Do the charges −1, −0.95 and 1 bind at masses 1, 1 and 1/4?

In the 3D continuum (ħ = 1), three particles with masses 1, 1 and 1/4 and charges −1, −0.95 and 1 have
H = p₁²/2 + p₂²/2 + 2p₃² + 0.95/r₁₂ − 1/r₁₃ − 0.95/r₂₃.
E is the bottom of the spectrum at zero total momentum, with no exchange symmetry imposed.

Final and intermediate bounds are rounded outwards (lower ones down, upper ones up), with their coefficients rounded in the safe direction and the limit on ε down. Percentages come from the printed numbers.

1. The threshold. The atom 13 has reduced mass 0.2 and energy −0.1 and the atom 23 has reduced mass 0.2 and energy −0.09025, so binding means E < −0.1.

2. One exponential. Any state's mean energy bounds E from above. Put r₁₂ = x + y, r₁₃ = x + z, r₂₃ = y + z, with volume r₁₂r₁₃r₂₃ dx dy dz. For the weight exp(−αx − βy − γz), let Π = αβγ. In units of 1/Π³, the overlap (the integral of 1) is 2(α + β + γ)(αβ + αγ + βγ) − 4Π, and the integral of 1/r₁₂ is 2α²β² + (α + β + γ)Π. By parts, ψ = e^(−F) has ⟨p²⟩ = ⟨∇²F⟩/2. Between two exponentials with exponents a, b and a′, b′ at a particle, its p² gives (a + b)(a′ + b′) − (ab′ + a′b)(1 − cos θ), with θ the angle there, and the integral of 1 − cos θ₁ is 4α²(β + γ). Take ψ = exp(−r₁₂/2 − 13r₁₃/2).
ψ² has (α, β, γ) = (14, 1, 13), Π = 182 and overlap 2·28·209 − 4·182 = 10976. 1/r₁₂ gives 2·14² + 5096 = 5488, 1/r₁₃ gives 2·182² + 5096 = 71344 and 1/r₂₃ gives 2·13² + 5096 = 5434.
Then p₁² gives (1/2)·5488 + (13/2)·71344 = 466480, p₂² gives (1/2)·5488 = 2744 and p₃² gives (13/2)·71344 = 463736. The kinetic energy is (1/2)·466480 + (1/2)·2744 + 2·463736 = 1162084 and the net attraction is −0.95·5488 + 71344 + 0.95·5434 = 71292.7.
Multiplying the exponents by λ gives ⟨H⟩ ≤ 105.88λ² − 6.4953λ. At λ ≈ 0.03067, E ≤ −6.4953²/(4·105.88) ≤ −0.09961. That is 0.39% above −0.1.

3. Two exponentials. Take ψ = φ + 2χ/3, with φ = exp(−4r₁₃ − 9r₂₃) and χ = exp(−r₁₂ − 9r₁₃ − r₂₃).
φ² has (α, β, γ) = (8, 18, 26), Π = 3744 and overlap 2·52·820 − 4·3744 = 70304. 1/r₁₂ gives 2·144² + 194688 = 236160, 1/r₁₃ gives 2·208² + 194688 = 281216 and 1/r₂₃ gives 2·468² + 194688 = 632736.
Then p₁² gives 4·281216 = 1124864, p₂² gives 9·632736 = 5694624 and p₃² gives 4·281216 + 9·632736 = 6819488. The kinetic energy is (1/2)·1124864 + (1/2)·5694624 + 2·6819488 = 17048720 and the net attraction is −0.95·236160 + 281216 + 0.95·632736 = 657963.2.
φχ has (α, β, γ) = (14, 11, 23), Π = 3542 and overlap 2·48·729 − 4·3542 = 55816. 1/r₁₂ gives 2·154² + 170016 = 217448, 1/r₁₃ gives 2·322² + 170016 = 377384 and 1/r₂₃ gives 2·253² + 170016 = 298034. The three 1 − cos θ give 26656, 17908 and 52900.
Then p₁² gives 40·55816 − 4·26656 = 2126016, p₂² gives 18·55816 − 9·17908 = 843516 and p₃² gives 130·55816 − 85·52900 = 2759580. The kinetic energy is (1/2)·2126016 + (1/2)·843516 + 2·2759580 = 7003926 and the net attraction is −0.95·217448 + 377384 + 0.95·298034 = 453940.7.
χ² has (α, β, γ) = (20, 4, 20), Π = 1600 and overlap 2·44·560 − 4·1600 = 42880. 1/r₁₂ gives 2·80² + 70400 = 83200, 1/r₁₃ gives 2·400² + 70400 = 390400 and 1/r₂₃ gives 2·80² + 70400 = 83200.
Then p₁² gives 83200 + 9·390400 = 3596800, p₂² gives 83200 + 83200 = 166400 and p₃² gives 9·390400 + 83200 = 3596800. The kinetic energy is (1/2)·3596800 + (1/2)·166400 + 2·3596800 = 9075200 and the net attraction is −0.95·83200 + 390400 + 0.95·83200 = 390400.
Relative to φ², the other two have the weights (4/3)·(1872/1771)³ ≈ 1.574710 and (4/9)·(117/50)³ = 5.694624. The sums are about 402383.5 for the norm, 79757720 for the kinetic energy and 3595969 for the attraction.
Multiplying the exponents by λ gives ⟨H⟩ ≤ 198.214λ² − 8.93667λ. At λ ≈ 0.02254, E ≤ −8.93667²/(4·198.214) ≤ −0.10072.

Result: E ≤ −0.10072. The system is bound by at least 0.10072 − 0.1 = 0.00072, or about 0.72% of the atom's binding energy, which step 2's state missed. A large basis gives −0.10449 (uncertified), so the proof finds about 16% of the binding.
Step 3's state has ⟨1/r₁₂⟩ ≤ 0.0590, ⟨1/r₁₃⟩ ≈ 0.174 and ⟨1/r₂₃⟩ ≈ 0.0883. So it stays below −0.1 while the coefficient of 1/r₁₂ is under 0.95 + 0.00072/0.0590 ≥ 0.962.

Second case. Three particles with masses 1, 1 and 1/4 and charges −1, −1 and 1.05 have
H = p₁²/2 + p₂²/2 + 2p₃² + 1/r₁₂ − 1.05/r₁₃ − 1.05/r₂₃.

1. The threshold. The atom 13 has reduced mass 0.2 and energy −0.11025, so binding means E < −0.11025. Far away, particle 2 feels −1/(20r), which guarantees some binding but not how much.

2. One exponential. Take ψ = exp(−r₁₂/2 − 7r₁₃ − r₂₃/2).
ψ² has (α, β, γ) = (15, 2, 15), Π = 450 and overlap 2·32·285 − 4·450 = 16440. 1/r₁₂ gives 2·30² + 14400 = 16200, 1/r₁₃ gives 2·225² + 14400 = 115650 and 1/r₂₃ gives 2·30² + 14400 = 16200.
Then p₁² gives (1/2)·16200 + 7·115650 = 817650, p₂² gives (1/2)·16200 + (1/2)·16200 = 16200 and p₃² gives 7·115650 + (1/2)·16200 = 817650. The kinetic energy is (1/2)·817650 + (1/2)·16200 + 2·817650 = 2052225 and the net attraction is −16200 + 1.05·115650 + 1.05·16200 = 244485/2.
Multiplying the exponents by λ gives ⟨H⟩ ≤ 124.832λ² − 7.43567λ. At λ ≈ 0.02978, E ≤ −7.43567²/(4·124.832) ≤ −0.11072. That is 0.43% below −0.11025.

3. Two exponentials. Take ψ = φ + χ, with φ = exp(−r₁₂ − 12r₁₃ − 3r₂₃) and χ = exp(−r₁₂ − 3r₁₃ − 12r₂₃).
φ² has (α, β, γ) = (26, 8, 30), Π = 6240 and overlap 2·64·1228 − 4·6240 = 132224. 1/r₁₂ gives 2·208² + 399360 = 485888, 1/r₁₃ gives 2·780² + 399360 = 1616160 and 1/r₂₃ gives 2·240² + 399360 = 514560.
Then p₁² gives 485888 + 12·1616160 = 19879808, p₂² gives 485888 + 3·514560 = 2029568 and p₃² gives 12·1616160 + 3·514560 = 20937600. The kinetic energy is (1/2)·19879808 + (1/2)·2029568 + 2·20937600 = 52829888 and the net attraction is −485888 + 1.05·1616160 + 1.05·514560 = 1751368.
φχ has (α, β, γ) = (17, 17, 30), Π = 8670 and overlap 2·64·1309 − 4·8670 = 132872. 1/r₁₂ gives 2·289² + 554880 = 721922, 1/r₁₃ gives 2·510² + 554880 = 1075080 and 1/r₂₃ gives 2·510² + 554880 = 1075080. The three 1 − cos θ give 54332, 54332 and 122400.
Then p₁² gives 52·132872 − 15·54332 = 6094364, p₂² gives 52·132872 − 15·54332 = 6094364 and p₃² gives 225·132872 − 153·122400 = 11169000. The kinetic energy is (1/2)·6094364 + (1/2)·6094364 + 2·11169000 = 28432364 and the net attraction is −721922 + 1.05·1075080 + 1.05·1075080 = 1535746.
χ² mirrors φ², so φχ counts with the relative weight (208/289)³ ≈ 0.3728177. The sums are about 181761 for the norm, 63430000 for the kinetic energy and 2323920 for the attraction.
Multiplying the exponents by λ gives ⟨H⟩ ≤ 348.975λ² − 12.7855λ. At λ ≈ 0.01832, E ≤ −12.7855²/(4·348.975) ≤ −0.11710.

Result: E ≤ −0.11710. The system is bound by at least 0.11710 − 0.11025 = 0.00685, or about 6.2% of the atom's binding energy. A large basis gives −0.12244 (uncertified), so the proof finds about 56% of the binding.
Step 3's state has ⟨1/r₁₂⟩ ≤ 0.0762, ⟨1/r₁₃⟩ ≈ 0.148 and ⟨1/r₂₃⟩ ≈ 0.148. So it stays below −0.11025 while the coefficient of 1/r₁₂ is under 1 + 0.00685/0.0762 ≥ 1.089. Its symmetry also makes ⟨H⟩ the same for the inverse masses 1 ± ε, whose threshold is −0.55125/(5 − ε). Since 5 − 0.55125/0.11710 > 0.29, those bind for all ε ≤ 0.29.